Closed-form bounds for kekulene in the Hubbard model

The molecule is C₄₈H₂₄, with the SMILES C1=CC2=CC3=CC=C4C=C5C=CC6=CC7=C8C=C6C5=CC4=C3C=C2C2=CC3=C4C=C5C(=CC4=CC=C3C=C12)C=CC1=CC(=C8C=C15)C=C7. Its 48 carbons, numbered in that order, have one π orbital each, and the 60 bonds are 1–2–…–38, 39–40–…–46, 47–48, 1–38, 3–24, 5–22, 8–21, 10–19, 13–18, 15–48, 16–44, 25–38, 27–36, 28–33, 30–46, 31–39, 41–46 and 43–47. The Hamiltonian is H = −t Σ hᵢⱼ + U Σ nᵢ↑nᵢ↓, where hᵢⱼ = Σσ (c†ᵢσ cⱼσ + h.c.) hops along a bond. Here t = 1 and U = 6, so energies are in units of t.

We bracket E₀, the lowest energy of this finite lattice model with 48 π electrons, from the bond graph and its spectrum. Working figures are rounded, while bounds come from interval arithmetic.

Bounds are rounded outwards (lower ones down, upper ones up), and working figures to the nearest. Gaps and percentages come from the printed bounds.

The graph is bipartite, with the 24 atoms 1, 3, 5, 7, 9, 11, 13, 15, 17, 19, 21, 23, 25, 27, 29, 31, 33, 35, 37, 40, 42, 44, 46 and 47 on one sublattice and 24 on the other, so by Lieb's theorem the ground state has spin 0. Its adjacency matrix A has no zero eigenvalues, and the eigenvalues are ±x, with x = 2.59942, 2.51457 (twice), 2.28379 (twice), 2, 1.91834, 1.59703 (twice), 1.57439, 1.50352 (twice), 1.28899 (twice), 1.23542 (twice), 1 (twice), 0.85287, 0.59740, 0.52086 (twice) and 0.43716 (twice). Dropping the repulsion gives E₀ ≥ −2Σx ≥ −68.611.

At half filling the repulsion equals 3Σ(nᵢ − 1)². Shared equally among each atom's bonds, it leaves 60 dimers, whose lowest states are singlets at w/2 − √(w²/4 + 4), with w the mean of 6/degree over the two ends.

degrees | bonds | w | energy ≥
2 and 2 | 6 | 3 | −1.0000
2 and 3 | 36 | 5/2 | −1.1085
3 and 3 | 18 | 2 | −1.2361

These add up to −68.1558. Give each atom all of its repulsion and half of each hop. Its d neighbours act as one orbital with hopping √d/2, so that star's lowest energy is 1.5 − √(2.25 + d). With 24 of degree 2 and 24 of degree 3, E₀ ≥ −24×0.5616 − 24×0.7913 = −32.4696.

Langer and Mattis's bound splits H − 72 by spin, into two copies of Tσ + 1.5Σsᵢ(nᵢσ − ½), where Tσ is one spin's hopping and sᵢ = 2nᵢ,−σ − 1 = ±1 is conserved. With s the diagonal matrix of those signs, each is at least −½tr√(A² + 2.25 − 1.5(As + sA)). Changing sign on one sublattice reverses only the last term, so by concavity it can be dropped:
E₀ ≥ 72 − tr√(A² + 2.25) ≈ 72 − 2(3.00116 + 2×2.92798 + 2×2.73234 + 2.50000 + 2.43516 + 2×2.19101 + 2.17456 + 2×2.12381 + 2×1.97775 + 2×1.94326 + 2×1.80278 + 1.72551 + 1.61459 + 2×1.58786 + 2×1.56240) = −30.29872, and the certified bound is E₀ ≥ −30.299.

For upper bounds, let the two spins fill the negative levels of −A with opposite staggered potentials ±Δ. At Δ = 2.6, with ω = √(x² + Δ²), each eigenvalue ±x contributes −x²/ω to the hopping energy and Δ/ω to the total staggered moment.

x | eigenvalues | ω | x²/ω | Δ/ω
2.59942 | 2 | 3.67655 | 1.83786 | 0.70718
2.51457 | 4 | 3.61705 | 1.74813 | 0.71882
2.28379 | 4 | 3.46059 | 1.50717 | 0.75132
2.00000 | 2 | 3.28024 | 1.21942 | 0.79262
1.91834 | 2 | 3.23110 | 1.13894 | 0.80468
1.59703 | 4 | 3.05131 | 0.83587 | 0.85209
1.57439 | 2 | 3.03952 | 0.81549 | 0.85540
1.50352 | 4 | 3.00343 | 0.75266 | 0.86568
1.28899 | 4 | 2.90198 | 0.57254 | 0.89594
1.23542 | 4 | 2.87859 | 0.53021 | 0.90322
1.00000 | 4 | 2.78568 | 0.35898 | 0.93334
0.85287 | 2 | 2.73631 | 0.26583 | 0.95018
0.59740 | 2 | 2.66775 | 0.13378 | 0.97460
0.52086 | 4 | 2.65166 | 0.10231 | 0.98052
0.43716 | 4 | 2.63650 | 0.07249 | 0.98616

The hopping energy is −36.74408, and the moment per atom is m = 0.869118. Each atom's double occupancy is (1 − mᵢ²)/4, and uneven moments only lower the total, so this spin-density wave's repulsion is at most 72(1 − m²) ≈ 17.61364, and E₀ ≤ −19.130. A self-consistent unrestricted determinant reaches −19.170, with |n↑ − n↓| = 0.89 (1, 2, 4, 6, 7, 9, 11, 12, 14, 17, 20, 23, 26, 29, 32, 34, 35, 37, 39, 40, 42, 45, 47, 48) and 0.84 (3, 5, 8, 10, 13, 15, 16, 18, 19, 21, 22, 24, 25, 27, 28, 30, 31, 33, 36, 38, 41, 43, 44, 46) on the atoms in brackets.

A product of singlets puts the six-electron ground state on the hexagons {3, 4, 5, 22, 23, 24}, {8, 9, 10, 19, 20, 21}, {13, 14, 15, 16, 17, 18}, {25, 26, 27, 36, 37, 38}, {28, 29, 30, 31, 32, 33} and {41, 42, 43, 44, 45, 46} (at most −2.6485 each) and the two-electron one on 1–2, 6–7, 11–12, 34–35, 39–40 and 47–48 (3 − √13 = −0.6056 each). The other 18 bonds average to zero, so E₀ ≤ −19.524.

With the product of singlets, −30.299 ≤ E₀ ≤ −19.524, a gap of 55% of that state's binding energy from separate atoms. Redoing the closed-form constructions at other U, with Δ retuned (to 0, the free determinant, for U ≤ 2), gives:

U | E₀ ≥ | ≤ spin-density wave | ≤ product of singlets | gap to the best of these
0.5 | −62.963 | −62.610 | −54.244 | 0.56%
1 | −57.987 | −56.610 | −48.975 | 2.4%
2 | −49.738 | −44.610 | −39.872 | 11%
4 | −38.031 | −27.309 | −26.982 | 39%
8 | −24.935 | −14.620 | −15.121 | 65%
16 | −14.147 | −7.450 | −7.839 | 80%